Raising a lower bound one operator at a time: one C–C π bond and two unpaired electrons of triplet formyl cyanide with its C3–N bond stretched to 1.85 Å

Triplet formyl cyanide (C₂HNO, SMILES O=CC#N, with its heavy atoms numbered from the left), with its C3–N bond stretched from 1.16 to 1.85 Å. It lies in the xy plane. Bond lengths in Å: C2–C3 1.38. We keep 4 electrons in 4 localized ROHF/cc-pVDZ orbitals of the triplet, and freeze the other 24. Filled in the mean field: 1 = πz(C2–C3). Half filled: 2 = p(O), 3 = pz(N). Empty: 4 = πz*(C2–C3).

Let a_p and b_p remove an up and a down electron from orbital p, and E_pq = a_p†a_q + b_p†b_q. Then H = Σ h_pq E_pq + ½ Σ (pq|rs) (E_pq E_rs − δ_qr E_ps) is defined by these rounded integrals, with h_pq = h_qp and (pq|rs) = (qp|rs) = (rs|pq). Any others are set to zero. That can drop small repulsion integrals, apart from their mean field, which we add to h. With that and the rounding, this H is only a model of the active space. Energies are in millihartree.
h11 = −1407, h22 = −1377, h33 = −1047, h44 = −1116, h13 = 1, h14 = 4, h34 = 45
(11|11) = 464, (11|22) = 276, (11|33) = 221, (11|44) = 454, (22|22) = 751, (22|33) = 139, (22|44) = 341, (33|33) = 681, (33|44) = 216, (44|44) = 486
(12|12) = 2, (13|13) = 7, (14|14) = 128, (24|24) = 4, (34|34) = 10
(11|13) = −23, (11|14) = −19, (11|34) = −16, (22|13) = −18, (22|14) = 60, (22|34) = −25, (33|13) = 41, (33|14) = −42, (33|34) = 57, (44|13) = −25, (44|14) = 22, (44|34) = −23
(13|14) = −12, (13|34) = 7, (14|34) = −16

E₀ is the lowest energy of this finite-basis H for 4 electrons with total spin 1. ⟨H⟩ is linear in the moments γ_pq = ⟨E_pq⟩ and Γ(pq|rs) = ⟨E_pq E_rs⟩ − δ_qr γ_ps, the spin-free one- and two-electron reduced density matrices (RDMs). As H is real, we can take the state to be real, with γ_pq = γ_qp and Γ(pq|rs) = Γ(rs|pq) = Γ(qp|sr). Minimizing ⟨H⟩ over all values of the moments that meet a chosen set of necessary conditions is a semidefinite program, and gives a lower bound (the variational 2-RDM method, or bootstrap).

Our operators are the excitations E_pq, the triplet excitations M_pq = √6 b_p†a_q, the singlet pairs S_pq = b_q a_p + b_p a_q, the triplet pairs T_pq = √6 a_q a_p, the hole pairs S† and T†, and c_p = √2 a_p and c†. The square roots only clear fractions. Averaging a state over all directions of its spin leaves γ and Γ unchanged, so we always do so, for trial states too. Then γ and Γ determine the averages of our operators' products. Normal ordering gives
⟨E_pq†E_rs⟩ = δ_pr γ_qs + Γ(qp|rs)
⟨M_pq†M_rs⟩ = 3δ_pr γ_qs − Γ(qp|rs) − 2Γ(qs|rp)
⟨S_pq†S_rs⟩ = Γ(pr|qs) + Γ(ps|qr)
For holes, add 2δ_pq w_rs + 2δ_rs w_pq − δ_ps w_rq − δ_rq w_ps to each Γ(pq|rs), where w = δ − γ.

The N-representability conditions that we impose are:
- Sum rules, two for the number of electrons and one for the total spin: R = Σ γ_pp − 4, R_pq = Σ_r Γ(pq|rr) − 3γ_pq and V = Σ Γ(pq|qp) + 4 are zero.
- Box bounds: 0 ≤ γ_pp ≤ 2, 0 ≤ Γ(pp|qq) ≤ 4, and any other γ is within ±1 and Γ within ±2.
- ⟨A†A⟩ ≥ 0 for each single operator A above.
- The square O†O has ⟨O†O⟩ ≥ 0 for every real combination O of the operators in a chosen basis, so that their moment matrix ⟨A†B⟩ is positive semidefinite. It has a block for each type of operator, and the constant 1 counts as type E. Complete blocks give the P (S, T), Q (S†, T†) and G (E, M) conditions.

This H is small enough to diagonalize, so we do that first. To make a trial state, we take the main kets of the exact lowest state, and optimize and round their amplitudes. This trial state, which we don't normalize, gives an upper bound. In its kets, pq creates the singlet pair a_p†b_q† + a_q†b_p†, pp creates a_p†b_p†, and a lone p creates a_p†.
ψ = 100|11 2 3⟩ − 18|44 2 3⟩ − 3|13 2 4⟩ − 3|33 2 4⟩ + 3|44 1 2⟩
Its energy is U ≈ −3673.901, and its correlation energy, counted from its first ket, is 24. The orbitals hold 1.93, 1.00, 1.00 and 0.07 electrons. By the gap we mean U minus the lower bound, and by a gain or loss a rise or fall of the lower bound. We also solve with complete blocks beforehand, and use that bound and E₀ to judge our progress and decide when to stop.

We start with the operators that come nearest to annihilating ψ, those whose ⟨A†A⟩ in ψ is under 0.5 times its average over all states with this number and spin:
Block E: E12, E13, E14, E23, E24, E32, E34, E44
Block M: M11, M12, M13, M14, M24, M34, M44
Block S: all but S11, S12 and S13
Block S†: all but S24†, S34† and S44†
Block T: T14, T24, T34
Block T†: T12†, T13†, T14†
Block c: c4
Block c†: c1†
The bound is then −4456.

At each step we look for single operators or small groups that would rule out the current minimizer, and shortlist them, mainly by cheap estimates that use ψ. We try each candidate by solving again, and keep the one that raises the bound most per operator. Those that we show or work through are picked afterwards: the winner, and a sample that favours large gains and violations. Choices are made before rounding, and ties or very near ties are broken arbitrarily. Gains, losses and computed bounds follow from the rounded gaps, so a very small gain or loss shows as zero. Moments, matrix entries, weights and other diagnostics are each rounded from unrounded values, so they can disagree in the last digits, or show as zero when small. Numbers are computed in floating point unless they are called proved. Proved bounds are rounded outwards, and the windows between them come from the printed numbers, as do percentages. By the minimizer we mean the optimal moments, taken near their analytic centre if they aren't unique.

The dual solution is a certificate: it writes ⟨H⟩ as the bound plus nonnegative terms, such as weighted squares. A term's slack is its value in ψ, so the slacks add up to the gap and show where the bound, or ψ, falls short. In a tight certificate, an operator's square can therefore have a large weight only if the operator nearly annihilates ψ. A certificate's split into squares isn't unique, so squares that we quote in different places can come from different splits.

Step 1. The gap is 782. We try 34 candidates, and show 8.
Slack in each block or other part of the certificate, leaving out any that rounds to zero: box bounds 761, single operators 8, E 4, M 1, S 2, S† 4, T 1, T† 1.
Terms with most slack, taking at most one from each block: 105(2 + Γ(14|22)) has 212; 128(2 + Γ(14|14)) has 212.
(a) The minimizer has Γ(13|14) = 2 (0.03 in ψ; coefficient −24 in ⟨H⟩, counting every term with this moment) and Γ(14|14) = −2 (−0.35 in ψ; coefficient 128 in ⟨H⟩). For A = M13, B = M14 and C = M41,
⟨A†A⟩ = 3γ33 − 2Γ(11|33) − Γ(13|31) = 0
⟨A†B⟩ = 3γ34 − 2Γ(11|34) − Γ(13|41) = 0, ⟨B†B⟩ = 3γ44 − 2Γ(11|44) − Γ(14|41) = 0
⟨A†C⟩ = −3Γ(13|14) = −6, ⟨B†C⟩ = −3Γ(14|14) = 6, ⟨C†C⟩ = 3γ11 − 2Γ(11|44) − Γ(14|41) = 6
So O = A − B + C has ⟨O†O⟩ = −18, against 3.9 in ψ.
Adding M41 would constrain Γ(14|14), Γ(14|34) and Γ(13|14), whose box-bound terms have slack 212 + 63 + 47 = 322. It gains 326.
(b) The minimizer has Γ(13|14) = 2 (0.03 in ψ; coefficient −24 in ⟨H⟩), Γ(11|11) = 2, Γ(33|44) = 0 and Γ(34|43) = 0. For O = S34 − 0.6 S11,
⟨O†O⟩ = [Γ(33|44) + Γ(34|43)] + 0.72Γ(11|11) − 2.4Γ(13|14) = 0.00 + 1.44 − 4.80 = −3.36, against 1.4 in ψ.
Adding S11 would constrain Γ(14|14) and Γ(13|14), whose box-bound terms have slack 212 + 47 = 259. It gains 266.
Gains from other candidates: E22 → 197; E33 → 187; E33 and E41 → 568; E41 → 321; M31 → 146; S44† → 285.
We keep M41, which moves an electron from πz(C2–C3) to πz*(C2–C3) and flips its spin. To see why M14 and M41 go together, note that M14|44 2 3⟩ = −M41|11 2 3⟩. These kets have amplitudes −18 and 100 in ψ, so they cancel in M14 − 0.18 M41. Its square averages to 0.0079 in ψ, against 0.20 for M14 alone. The new certificate has M41 in the square of M14 − 0.33 M41 − 0.25 M34 − 0.19 M13 + …, with weight 65, and its cross terms with M41 supply all of the coefficient 128 of Γ(14|14) in ⟨H⟩.

Step 2. The gap is 456. We try 32 candidates.
Slack by part: box bounds 437, E 1, M 12, S 1, S† 4, T† 1.
The off-diagonal moments that lower the minimizer's energy most, relative to ψ, are Γ(14|22) = −2 (0.02 in ψ; coefficient 120 in ⟨H⟩), Γ(14|33) = 2 (0.02 in ψ; coefficient −84 in ⟨H⟩) and Γ(13|33) = −1.05 (0.00 in ψ; coefficient 82 in ⟨H⟩).
As a check, we then solve for each operator not yet in block E, with these gains: the constant → 1; E11 → 1; E21 → 1; E22 → 234; E31 → 25; E33 → 252; E41 → 1; E42 → 0; E43 → 21.
And for each not yet in block M: M21 → 47; M22 → 0; M23 → 0; M31 → 86; M32 → 2; M33 → 12; M42 → 55; M43 → 36.
And for each not yet in block S: S11 → 4; S12 → 1; S13 → 2.
And for each not yet in block S†: S24† → 0; S34† → 3; S44† → 10.
And for each not yet in block T: T12 → 0; T13 → 38; T23 → 0.
And for each not yet in block T†: T23† → 1; T24† → 0; T34† → 46.
And for each not yet in block c†: c2† → 0; c3† → 1; c4† → 0.
The best of these is also the best of our candidates. We keep E33, which counts the electrons in pz(N). The new certificate has E33 in the square of E14 − 0.75 E33 + 0.33 E44 + …, with weight 135.

If a square averages to −v at the minimizer, forcing it up to zero should raise the bound by about kv²/2, where k is its stiffness. A new operator often gains more than that, since it allows other squares too. One extra solve gives the stiffness of every square: 1/k = gᵀ(∇²Φ)⁻¹g, where g is the gradient of that average with respect to the independent moments, and Φ = −μ Σ log det is the interior-point solver's barrier, summed over the blocks and scalar inequalities, at the central path's point with μ = gap/200. These estimates can be a poor guide, so we leave them out at steps where box bounds account for much of the gap.

Step 3. The gap is 203.6. We try 25 candidates, and show 11.
Terms with most slack: the square of M44 − 0.84 M14 + 0.83 M41 − 0.41 M11 + … with weight 29 has 83; the square of E14 − 0.75 E33 + 0.33 E44 + … with weight 136 has 78; 14(2 + Γ(13|34)) has 27.
(a) The minimizer has Γ(14|22) = −1.96 (0.02 in ψ; coefficient 120 in ⟨H⟩). For A = E22, B = E14, C = E41 and D = E43,
⟨A†A⟩ = γ22 + Γ(22|22) = 1
⟨A†B⟩ = Γ(14|22) = −1.96, ⟨B†B⟩ = γ44 + Γ(14|41) = 0.57
⟨A†C⟩ = Γ(14|22) = −1.96, ⟨B†C⟩ = Γ(14|14) = −0.40, ⟨C†C⟩ = γ11 + Γ(14|41) = 1.63
⟨A†D⟩ = Γ(22|34) = 0.59, ⟨B†D⟩ = Γ(14|34) = 0.22, ⟨C†D⟩ = γ13 + Γ(14|43) = 0.52, ⟨D†D⟩ = γ33 + Γ(34|43) = 1.19
So O = A + 0.8B + 0.7C − 0.3D has ⟨O†O⟩ = −4.7, against 1.7 in ψ.
Adding E22, E41 and E43 would give the enlarged matrix the lowest eigenvalue −3.0, whose eigenvector's square has stiffness 47, which suggests a gain of 212, except that a gain can't exceed the gap. They gain 182.9, and separately they gain 125.4, 53.1 and 33.6.
(b) The minimizer has Γ(14|33) = 0.81 (0.02 in ψ; coefficient −84 in ⟨H⟩), γ14 = −0.45 (0.02 in ψ; coefficient 8 in ⟨H⟩), γ33 = 1.08, γ44 = 0.43, Γ(14|41) = 0.14 and Γ(33|33) = 0.18. For O = E14 − E33 + 0.9,
⟨O†O⟩ = [γ44 + Γ(14|41)] + [γ33 + Γ(33|33)] + 0.81 − 2Γ(14|33) + 1.8γ14 − 1.8γ33 = 0.57 + 1.26 + 0.81 − 1.62 − 0.81 − 1.94 = −1.73, against 0.07 in ψ.
Adding the constant would give eigenvalue −0.72 and stiffness 600, so we expect 156. It gains 157.0.
Gains from other candidates: E11 → 97.0; E22 → 125.4; E41 → 53.1; M21 → 0.0; M42 → 3.0; S12 → 1.1; S44† → 35.1; T13 → 24.7; T34† → 43.4.
We keep the constant.

Step 4. The gap is 46.6. We try 20 candidates.
Slack by part: box bounds 27.1, E 5.1, M 8.9, S 1.3, S† 3.4, T 0.4, T† 0.4.
Off the diagonal, the energy is lowered most by Γ(13|34) = −2 (−0.06 in ψ; coefficient 14 in ⟨H⟩), Γ(13|33) = −0.27 (0.00 in ψ; coefficient 82 in ⟨H⟩) and Γ(14|22) = −0.16 (0.02 in ψ; coefficient 120 in ⟨H⟩).
As a check, we then solve for each operator not yet in block E, with these gains: E11 → 7.2; E21 → 0.0; E22 → 7.2; E31 → 23.3; E41 → 10.6; E42 → 0.0; E43 → 23.3.
And for each not yet in block M: M21 → 0.0; M22 → 0.1; M23 → 0.0; M31 → 15.7; M32 → 0.1; M33 → 25.9; M42 → 0.0; M43 → 17.2.
And for each not yet in block S: S11 → 0.8; S12 → 0.2; S13 → 22.8.
And for each not yet in block S†: S24† → 0.1; S34† → 23.7; S44† → 8.2.
And for each not yet in block T: T12 → 0.0; T13 → 17.9; T23 → 0.0.
And for each not yet in block T†: T23† → 0.0; T24† → 0.0; T34† → 19.4.
The best of these is also the best of our candidates. We keep M33, which flips the spin in pz(N).

Step 5. The gap is 20.69. We try 23 candidates.
As a check, we then solve for each operator not yet in block E, with these gains: E11 → 9.15; E21 → 0.00; E22 → 9.15; E31 → 1.75; E41 → 11.37; E42 → 0.00; E43 → 2.37.
And for each not yet in block M: M21 → 0.00; M22 → 0.01; M23 → 0.00; M31 → 2.37; M32 → 0.00; M42 → 0.00; M43 → 3.59.
And for each not yet in block S: S11 → 0.57; S12 → 0.00; S13 → 0.60.
And for each not yet in block S†: S24† → 0.00; S34† → 1.93; S44† → 8.03.
And for each not yet in block T: T12 → 0.00; T13 → 0.62; T23 → 0.00.
And for each not yet in block T†: T23† → 0.00; T24† → 0.00; T34† → 1.07.
The best of these is also the best of our candidates. We keep E41, which moves an electron from πz(C2–C3) to πz*(C2–C3). Note that E14|44 2 3⟩ = E41|11 2 3⟩. These kets have amplitudes −18 and 100 in ψ, so they cancel in E14 + 0.18 E41. Its square averages to 0.0026 in ψ, against 0.065 for E14 alone. The new certificate has E41 in the square of E33 − 0.57 E14 − 0.16 E41 − 1.01 + …, with weight 162, and its cross terms with E41 supply 31 of the coefficient 128 of Γ(14|14) in ⟨H⟩.

Step 6. The gap is 9.32. We try 22 candidates.
Slack by part: single operators 0.1, E 2.3, M 3.2, S 0.7, S† 2.8, T 0.2.
As a check, we then solve for each operator not yet in block E, with these gains: E11 → 4.85; E21 → 0.00; E22 → 4.85; E31 → 0.86; E42 → 0.00; E43 → 0.91.
And for each not yet in block M: M21 → 0.00; M22 → 0.01; M23 → 0.00; M31 → 0.48; M32 → 0.00; M42 → 0.00; M43 → 0.96.
And for each not yet in block S: S11 → 0.14; S12 → 0.00; S13 → 0.55.
And for each not yet in block S†: S24† → 0.00; S34† → 0.62; S44† → 4.28.
And for each not yet in block T: T12 → 0.00; T13 → 0.31; T23 → 0.00.
And for each not yet in block T†: T23† → 0.00; T24† → 0.00; T34† → 0.17.
The best of these is also the best of our candidates. We keep E11, which counts the electrons in πz(C2–C3). The sum E11 + E44 counts the electrons in πz(C2–C3) and πz*(C2–C3) together, and that number fluctuates much less than its parts: its variance is 0.0017 in ψ, against 0.13 for E11 alone. The new certificate has E11 in the square of E11 + 0.91 E44 − 0.06 E13 − 2.74 + …, with weight 205, and its cross terms with E11 supply −23 of the coefficient −46 of Γ(11|13) in ⟨H⟩.

Step 7. The gap is 4.47. We try 15 candidates, and show 10.
Slack by part: single operators 0.01, E 1.48, M 2.52, S 0.35, S† 0.04, T 0.07.
Terms with most slack: the square of M14 − 0.51 M34 − 0.43 M13 + 0.32 M44 + … with weight 26 has 1.6; the square of E33 − 0.56 E14 + 0.27 E34 − 1.47 + … with weight 230 has 1.0.
(a) The minimizer has Γ(14|34) = 0.15 (0.03 in ψ; coefficient −32 in ⟨H⟩). For A = M14, B = M41 and C = M43,
⟨A†A⟩ = 3γ44 − 2Γ(11|44) − Γ(14|41) = 0.228
⟨A†B⟩ = −3Γ(14|14) = 1.07, ⟨B†B⟩ = 3γ11 − 2Γ(11|44) − Γ(14|41) = 5.73
⟨A†C⟩ = −3Γ(14|34) = −0.46, ⟨B†C⟩ = 3γ13 − 2Γ(13|44) − Γ(14|43) = −0.18, ⟨C†C⟩ = 3γ33 − 2Γ(33|44) − Γ(34|43) = 2.85
So O = A − 0.2B + 0.15C has ⟨O†O⟩ = −0.034, against 0.049 in ψ.
Adding M43 would give eigenvalue −0.086 and stiffness 150, so we expect 0.55. It gains 1.29.
(b) The minimizer has γ34 = 0.09 (−0.01 in ψ; coefficient 90 in ⟨H⟩) and Γ(14|34) = 0.15 (0.03 in ψ; coefficient −32 in ⟨H⟩). For A = E14, B = E13, C = E41 and D = E43,
⟨A†A⟩ = γ44 + Γ(14|41) = 0.071
⟨A†B⟩ = γ34 + Γ(13|41) = 0.001, ⟨B†B⟩ = γ33 + Γ(13|31) = 0.11
⟨A†C⟩ = Γ(14|14) = −0.358, ⟨B†C⟩ = Γ(13|14) = 0.06, ⟨C†C⟩ = γ11 + Γ(14|41) = 1.91
⟨A†D⟩ = Γ(14|34) = 0.152, ⟨B†D⟩ = Γ(13|34) = −0.18, ⟨C†D⟩ = γ13 + Γ(14|43) = −0.06, ⟨D†D⟩ = γ33 + Γ(34|43) = 0.97
So O = A − 0.4B + 0.2C − 0.2D has ⟨O†O⟩ = −0.035, against 0.027 in ψ.
Adding E43 would give eigenvalue −0.054 and stiffness 410, so we expect 0.60. It gains 1.64.
Gains from other candidates: E31 → 0.62; M31 → 0.27; S11 → 0.05; S11 and S13 → 2.38; S13 → 0.89; S24† → 0.02; S34† → 0.54; T13 → 0.30.
We keep E43, which moves an electron from pz(N) to πz*(C2–C3).

Step 8. The gap is 2.826. We try 14 candidates, and show 6.
Terms with most slack: the square of M14 − 0.19 M41 − 0.16 M13 − 0.12 M34 + … with weight 58 has 0.7; the square of E33 − 0.45 E14 + 0.24 E13 − 1.16 + … with weight 280 has 0.7.
add | lowest eigenvector of the enlarged matrix | eigenvalue −v | eigenvector's square in ψ | k | kv²/2 | gain
E21 | E23 + 0.1 E21 + 0.09 E24 + … | −0.012 | 0.016 | 12 | 0.001 | 0.061
E31 | 0.6 E33 − 0.4 E14 + 0.4 E34 + 0.2 E31 + … | −0.046 | 0.037 | 430 | 0.45 | 1.389
M31 | 0.7 M14 − 0.7 M11 − 0.2 M34 + 0.2 M31 + … | −0.067 | 0.067 | 200 | 0.45 | 1.135
S12 | S23 + 0.1 S12 − 0.03 S24 | −0.013 | 0.019 | 74 | 0.006 | 0.064
S13 | 0.9 S33 + 0.4 S34 + 0.3 S13 + 0.07 S14 + … | −0.075 | 0.060 | 130 | 0.37 | 0.476
T34† | 0.9 T14† − 0.4 T13† − 0.1 T34† | −0.053 | 0.058 | 230 | 0.32 | 0.408
We keep E31, which moves an electron from πz(C2–C3) to pz(N).

Step 9. The gap is 1.437. We try 12 candidates, and show 7.
Slack by part: single operators 0.06, E 0.60, M 0.65, S 0.08, S† 0.01, T 0.02, T† 0.02.
Terms with most slack: the square of M14 − 0.51 M44 − 0.34 M11 − 0.18 M41 + … with weight 46 has 0.63; the square of E33 − 0.42 E14 + 0.41 E11 − 1.81 + … with weight 342 has 0.41.
(a) The minimizer has Γ(24|24) = −0.0095 (0.000 in ψ; coefficient 4 in ⟨H⟩), Γ(11|11) = 1.93, Γ(12|12) = 0.000, Γ(14|14) = −0.354, Γ(22|22) = 0.002 and Γ(44|44) = 0.069. For O = S22 + 0.9 S44 + 0.17 S11,
⟨O†O⟩ = 2Γ(22|22) + 1.62Γ(44|44) + 0.0578Γ(11|11) + 3.6Γ(24|24) + 0.68Γ(12|12) + 0.612Γ(14|14) = 0.004 + 0.112 + 0.112 − 0.034 + 0.000 − 0.217 = −0.023, against 0.0031 in ψ.
Adding S11 would give eigenvalue −0.016 and stiffness 470, so we expect 0.060. It gains 0.044.
(b) The minimizer has Γ(14|14) = −0.354 (−0.347 in ψ; coefficient 128 in ⟨H⟩) and Γ(13|34) = −0.10 (−0.06 in ψ; coefficient 14 in ⟨H⟩). For A = M14, B = M41, C = M33 and D = M43,
⟨A†A⟩ = 3γ44 − 2Γ(11|44) − Γ(14|41) = 0.2051
⟨A†B⟩ = −3Γ(14|14) = 1.0621, ⟨B†B⟩ = 3γ11 − 2Γ(11|44) − Γ(14|41) = 5.78
⟨A†C⟩ = −2Γ(13|34) − Γ(14|33) = 0.184, ⟨B†C⟩ = −2Γ(13|34) − Γ(14|33) = 0.18, ⟨C†C⟩ = 3γ33 − 3Γ(33|33) = 2.99
⟨A†D⟩ = −3Γ(14|34) = −0.133, ⟨B†D⟩ = 3γ13 − 2Γ(13|44) − Γ(14|43) = 0.04, ⟨C†D⟩ = −3Γ(33|34) = 0.02, ⟨D†D⟩ = 3γ33 − 2Γ(33|44) − Γ(34|43) = 2.87
So O = A − 0.18B − 0.05C + 0.05D has ⟨O†O⟩ = −0.0046, against 0.0054 in ψ.
Adding M43 would give eigenvalue −0.0079 and stiffness 5300, so we expect 0.17. It gains 0.188.
Gains from other candidates: M31 → 0.084; M31 and M43 → 0.360; S12 → 0.000; S34† and S44† → 0.113; S44† → 0.017.
We keep M43, which moves an electron from pz(N) to πz*(C2–C3) and flips its spin.

With 9 operators added, the bound is −3675.150 and the gap is 1.249. We stop here, because little is left to gain in this way.

To judge what completing one block would gain, we can add up kv²/2 over the negative eigenvectors that it would have at the last minimizer:
block | lowest eigenvalue | Σ kv²/2 | gain
E | 0 | 0 | 0.000
M | −0.0069 | <0.001 | 0.208
S | −0.015 | 0.042 | 0.064
S† | −0.012 | 0.020 | 0.052
T | −0.00031 | <0.001 | 0.003
T† | 0.0007 | 0 | 0.000
Completing every block, which gives all of P, Q and G, would leave a gap of 0.957. Adding the T1 and T2 conditions as well, ⟨O†O + OO†⟩ ≥ 0 for every cubic O, would leave 0.035.

To see which of the first 8 choices still matter, we take each out of the final basis in turn:
operators | gain when added | loss if removed now
M41 | 326 | 12.98
E33 | 252 | 189.7
1 | 157.0 | 19.68
M33 | 25.9 | 2.07
E41 | 11.37 | 5.22
E11 | 4.85 | 5.58
E43 | 1.64 | 0.368
E31 | 1.389 | 1.445

A cheaper search takes the candidate with the highest score per operator at each step, without trying the others. Let −v be the lowest eigenvalue that the candidate's block would have at the minimizer, and s the average in ψ of that eigenvector's square. To offset the factors √6, we divide the violations in blocks M, T and T† by 3 before comparing them. From the same start, each score picks up to 9 operators, and stops sooner if it finds no candidate that fits. These are its picks, and the gap after each:
By the violation v: S11 → 516; S13 → 450; S12 → 450; E42 → 375; E43 → 228.8; E33 → 143.0; E22 → 20.88; S44† → 7.16; S34† → 5.33.
By the relative violation v/(v + s): S13 → 717; S34† → 670; E43 → 589; S24† → 589; E33 → 444; the constant → 233.9; S44† → 14.58; E22 → 9.25; S11 → 5.24.
By their product v²/(v + s): S13 → 717; S11 → 450; E22 and E33 → 22.68; S44† → 7.78; S34† → 5.51; E41 → 3.22; M33 and M41 → 1.815.
The search above left 1.249 after 9 operators.

For a proof in whole numbers, we take the conditions that we chose, and leave out operators or split blocks wherever that loses little. We then search for whole numbers near their sum-of-squares certificate for 100⟨H⟩, by lattice reduction and simulated annealing, having found nothing good enough for 20⟨H⟩ or 40⟨H⟩. Each Gram matrix Z below is given by its lower triangle. It is positive semidefinite, since in Gaussian elimination every pivot is positive, and so Σ Z_AB ⟨A†B⟩ ≥ 0.

1: 161767
E33: −60496 36946
E11: −51267 12051 19791
E14: 28658 −8680 −10283 18914
E44: −45694 8751 18623 −9019 17766
E34: −6868 6549 207 −1357 −391 1437
E13: −3172 4766 −761 −1040 −1207 1181 1033
E41: 5406 −1785 −1866 3523 −1616 −296 −231 658
E31: −1476 686 409 −813 328 130 104 −154 39
E43: −1305 475 428 −806 365 82 64 −151 36 35
Pivots: 161767, 14322, 2.7, 359, 0.63, 1.6, 4.1, 0.25, 0.01, 0.12

M14: 5290
M44: −2546 1866
M11: −1866 1167 859
M41: −959 455 337 174
M13: −287 121 84 52 20
M33: −304 163 115 55 16 18
M34: −124 19 31 23 5 6 12
M43: 143 −61 −47 −26 −8 −8 −4 4
Pivots: 5290, 641, 88, 0.06, 2.8, 0.05, 4.3, 0.03

S14: 2231
S33: 460 1855
S22: 798 156 320
S34: 0 585 0 196
S44: 281 203 100 50 51
Pivots: 2231, 1760, 35, 1.3, 1.3

S22†: 7569
S14†: −798 1129
S33†: −156 −711 609
S13†: 0 −325 248 108
S11†: 50 −169 123 52 28
Pivots: 7569, 1045, 99, 2.2, 0.41

Single squares, with |O|² = O†O: 200|E12|² + 400|S24|²
Sum rules: −42614 R + 5930 R11 − 3600 R13 + 12000 R14 + 21670 R22 − 7770 R33 − 5000 R34 + 12030 R44
Subtract the averages of all these from 100⟨H⟩. For example, these coefficients of 100⟨H⟩ split as follows:
Γ(11|14): −3800 = −24298 (E) + 9174 (M) − 676 (S†) + 12000 (sum rules)
Γ(12|21): 200 = 200 (single squares)
Γ(13|31): 700 = 1072 (E) − 480 (M) + 108 (S†)
Γ(14|14): 12800 = 7046 (E) + 5754 (M)
Γ(14|22): 12000 = 12000 (sum rules)
Γ(14|33): −8400 = −20930 (E) + 530 (M) + 12000 (sum rules)
Γ(14|34): −3200 = −2204 (E) − 996 (M)
The remainder is −367521 + 96Γ(11|44) + 102Γ(22|22), which by the box bounds is at least −367521.
So E₀ ≥ −367521/100. The computed bound was −3675.150, so this shorter proof gives up 0.060.

With the trial state, we have proved −3675.210 ≤ E₀ ≤ −3673.901, a window of 1.309, or 5.5% of ψ's correlation energy. Our earlier diagonalization gave E₀ ≈ −3673.937, so the lower bound is off by 1.273 and the upper by 0.036.